Casimir inequalities for the spin-(½, ½, 3/2, ½, ½) Heisenberg kagome strip

Each cell n ∈ ℤ has spins aₙ, bₙ, cₙ, dₙ and fₙ of lengths ½, ½, 3/2, ½ and ½ (ħ = 1), and

H = Σₙ [4 (aₙ·cₙ + bₙ·cₙ + cₙ·dₙ + cₙ·fₙ) + 3 (aₙ·dₙ + bₙ·fₙ) − 4 (dₙ·aₙ₊₁ + fₙ·bₙ₊₁)].

Bound the ground-state energy per cell, e, in exact rationals by adding angular momenta.

Bounds and percentage ranges are rounded outwards (lower ends down, upper ends up). The gap and percentages come from the printed bounds.

Averaged over n, let x = ⟨aₙ·cₙ + bₙ·cₙ + cₙ·dₙ + cₙ·fₙ⟩/4, y = ⟨aₙ·dₙ + bₙ·fₙ⟩/2 and z = ⟨dₙ·aₙ₊₁ + fₙ·bₙ₊₁⟩/2, so that e = 16x + 6y − 8z. A block here is two groups of spins, with one coupling inside each and one between them. The pairs in a group of total length A add up to [A(A + 1) − Σs(s + 1)]/2, and groups of lengths A ≥ B have a scalar product in [−B(A + 1), AB]. A block's lowest level, averaged over its images under the lattice's symmetries, is a linear inequality on the means, and a linear program combines these.

Single bonds give x ≥ −5/4, y ≥ −3/4 and z ≤ 1/4, so e ≥ −20 − 9/2 − 2 = −53/2 = −26.5.

Blocks of three spins:
- (a₁ + c₁ + d₁)² ≥ 3/4 (spin ½ or more) puts its three pairs' sum at or above (3/4 − 2×3/4 − 15/4)/2, so 2x + y ≥ −9/4 (the last optimum had −13/4).
Then e = 4x + 6(2x + y) − 8z ≥ −5 − 27/2 − 2 = −41/2 = −20.5. An optimal point is x = −5/4, y = 1/4, z = 1/4. Such blocks of four gain nothing in x, y and z alone.

Blocks of up to five spins:
- c₁·(a₁ + b₁ + d₁ + f₁) ≥ −3/2×(2 + 1), so x ≥ −9/8 (was −5/4).
- With a₁ + d₁ of length 0 or 1, 2 c₁·(a₁ + d₁) + 5 a₁·d₁ is at least 0 − 15/4 = −15/4 or −5 + 5/4 = −15/4, so 4x + 5y ≥ −15/4.
Then e = (56/5)x + (6/5)(4x + 5y) − 8z ≥ −63/5 − 9/2 − 2 = −191/10 = −19.1. An optimal point is x = −9/8, y = 3/20, z = 1/4. Such blocks of six gain nothing in x, y and z alone.

Bring in the uncoupled p = ⟨aₙ·bₙ + dₙ·fₙ⟩/2 and q = ⟨aₙ·fₙ + bₙ·dₙ⟩/2, which must cancel in the end:
- With c₁ + d₁ + f₁ of length ½, 3/2 or 5/2, (a₁ + b₁)·(c₁ + d₁ + f₁) + c₁·d₁ + c₁·f₁ + d₁·f₁ is at least −1 − 9/4 = −13/4, −5/2 − 3/4 = −13/4 or −7/2 + 7/4 = −7/4, so 4x + 2y + p + 2q ≥ −13/4.
- With b₁ + c₁ + d₁ of length ½, 3/2 or 5/2, (a₁ + f₁)·(b₁ + c₁ + d₁) + b₁·c₁ + b₁·d₁ + c₁·d₁ is at least −1 − 9/4 = −13/4, −5/2 − 3/4 = −13/4 or −7/2 + 7/4 = −7/4, so 4x + 2y + 2p + q ≥ −13/4.
- With a₁ + d₁ of length 0 or 1, −2 b₁·(a₁ + d₁) + a₁·d₁ is at least 0 − 3/4 = −3/4 or −1 + 1/4 = −3/4, so y − 2p − 2q ≥ −3/4.
Then e = (80/11)x + (12/11)(4x + 2y + p + 2q) + (12/11)(4x + 2y + 2p + q) + (18/11)(y − 2p − 2q) − 8z ≥ −90/11 − 39/11 − 39/11 − 27/22 − 2 = −37/2 = −18.5. An optimal point is x = −9/8, y = 1/4, z = 1/4, p = 1/4, q = 1/4.

All two-group blocks of up to six among seven consecutive spins (ordered a₁, b₁, c₁, d₁, f₁, a₂, …), with 12 unknowns, stay at −37/2. The uncoupled p and q were picked with hindsight, by trying subsets of the means in this program's certificate.

From above, take products of blocks in which two groups at full length are coupled to their least total spin. The projection theorem gives the moments, and a bond between blocks has their product. Periods of 1 and 2 cells were searched.
- Single spins, repeated every cell: point a₁, b₁, d₁, f₁ up and c₁ down. Then x = −3/4, y = 1/4 and z = 1/4, so e ≤ −25/2 = −12.5.
- Pairs, repeated every two cells: couple c₁ with d₁ to total spin 1, pointing down, so that ⟨c₁·d₁⟩ = −5/4, ⟨cᶻ₁⟩ = −5/4 and ⟨dᶻ₁⟩ = 1/4; likewise c₂ with a₂, pointing down; point a₁, b₁, f₁, b₂, d₂, f₂ up. Then x = (−6×5/8 − 2×5/4)/8 = −25/32, y = (2×1/8 + 2×1/4)/4 = 3/16 and z = (1/16 + 3×1/4)/4 = 13/64, so e ≤ −13.
- Up to five spins, repeated every cell: couple a₁ + b₁ + d₁ + f₁ (spin 2) with c₁ to total spin ½, pointing up, so that, for example, ⟨a₁·c₁⟩ = −9/8, ⟨aᶻ₁⟩ = 1/4 and ⟨cᶻ₁⟩ = −1/2. Then x = −9/8, y = 1/4 and z = 1/16, so e ≤ −17.

Numerically, weighted clusters of 11 spins certify e ≥ −17.619 (0.3 s for the best cluster tried), and a matrix-product state of bond dimension 32 certifies e ≤ −17.463 (0.8 s). The gap between the rational bounds −37/2 and −17 is 1.50, about 8.6% of |e| ≈ 17.463. By the numerical bounds, the rational lower bound's own error is 58 to 70% of that gap.

The matrix-product state has x = −1.1032, y = 0.2460, z = 0.1609, p = 0.2492 and q = 0.2461 (uncertified). Its excess over −37/2 is the sum of each inequality's slack times its multiplier:

inequality | slack | multiplier | product
x ≥ −9/8 | 0.0218 | 80/11 | 0.1585
4x + 2y + p + 2q ≥ −13/4 | 0.0706 | 12/11 | 0.0770
4x + 2y + 2p + q ≥ −13/4 | 0.0737 | 12/11 | 0.0804
y − 2p − 2q ≥ −3/4 | 0.0054 | 18/11 | 0.0088
z ≤ 1/4 | 0.0891 | 8 | 0.7128

These products, from the rounded means, add up to 1.0375.